An exciton in a polarizable monolayer in a magnetic field

The Rytova–Keldysh attraction with screening length r₀ = 5 is v = ∫₀^∞ e^(−t) dt/√(r² + 25t²). In excitonic units the relative motion in the continuum plane has H = −½∇² + V, with V = −v + 0.125r² for equal masses and zero pseudomomentum in a field B = 1. Enclose E, the second level with angular momentum m = 0.

Bounds are rounded outwards (lower ones down, upper ones up), and coefficients so as to lower each tangent and raise the parabola. Gaps and percentages come from the printed numbers.

Near 0, v ≈ 0.2 ln(5.615/r) + 0.04r, and far out v ≈ 1/r − 25/r³. Since V ≥ −1/r, the Coulomb level with one node, n = 3/2, gives E ≥ −1²/(2·1.5²) = −2/9. V is convex in 1/r, so it lies above its tangent at r = 1.6, 0.8129 − 1.274/r. Hence E ≥ 0.8129 − 1.274²/(2·1.5²) ≥ 0.4522. V is concave in r², so it lies below the parabola −0.3199 + 0.1385r² that touches at r = 2.3. Its frequency is ω = √0.277, so E ≤ −0.3199 + 3ω ≤ 1.2591.

Some values, each from the unrounded v:
r | r·v | V | tangent | parabola
0.06 | 0.0546 | −0.910 | −20.4 | −0.319
0.2 | 0.135 | −0.670 | −5.56 | −0.314
0.5 | 0.251 | −0.471 | −1.74 | −0.285
1 | 0.379 | −0.254 | −0.461 | −0.181
2 | 0.538 | 0.231 | 0.176 | 0.234
3 | 0.637 | 0.913 | 0.388 | 0.927
5 | 0.755 | 2.97 | 0.558 | 3.14
10 | 0.881 | 12.4 | 0.686 | 13.5

Temple's E ≥ ⟨H⟩ − variance/(ρ − ⟨H⟩) needs a floor ρ under all but two levels of m = 0. The tangent at r = 2.2, with n = 5/2, gives 1.704 − 2.98²/(2·2.5²) ≥ 0.993, which is below E. Counting nodes in a staircase below V gives ρ = 2.2.

Lehmann's and Ritz's bounds from (1 + αr)exp(−αr), with a geometric sequence of α chosen afresh in each row. The moments (uncertified) are Ritz's, and the variance is that of the mixture with the highest Temple bound. Gaps are relative to the last ⟨v⟩.
functions | first α | ratio | ⟨r⟩ | ⟨v⟩ | variance | lower | upper | gap/⟨v⟩ | seconds, given the α
2 | 1.2 | 1.2 | 2.21 | 0.318 | 0.49 | 0.77 | 1.36 | 2.0 | 0.04
3 | 1.4 | 1.3 | 2.20 | 0.303 | 0.16 | 1.09 | 1.25 | 0.53 | 0.03
4 | 1 | 1.3 | 2.12 | 0.307 | 0.10 | 1.131 | 1.225 | 0.31 | 0.03
6 | 2 | 1.2 | 2.16 | 0.300 | 0.013 | 1.193 | 1.205 | 0.040 | 0.05
9 | 0.9 | 1.2 | 2.15 | 0.300 | 0.0039 | 1.1994 | 1.2008 | 0.0047 | 0.06
13 | 0.7 | 1.2 | 2.15 | 0.300 | 8.2e-5 | 1.200417 | 1.200482 | 2.2e-4 | 0.08
18 | 0.5 | 1.2 | 2.15 | 0.300 | 7.6e-6 | 1.2004695 | 1.2004769 | 2.5e-5 | 0.1

So 1.2004695 ≤ E ≤ 1.2004769. Half of the variance comes from r < 1.0 with two functions, and from r < 4.1 with 18. Relative to ⟨v⟩, the earlier lower bounds fall short of the best upper one by 474% (Coulomb) and 249% (tangent).

Varying r₀:
r₀ | tangent | parabola | lower | upper
1.75 | 0.296 | 1.1591 | 1.02460 | 1.02467
3.5 | 0.4019 | 1.2231 | 1.14379 | 1.14385
5 | 0.4522 | 1.2591 | 1.20046 | 1.20048
7 | 0.4958 | 1.2929 | 1.24924 | 1.24932
14 | 0.583 | 1.3567 | 1.33312 | 1.33323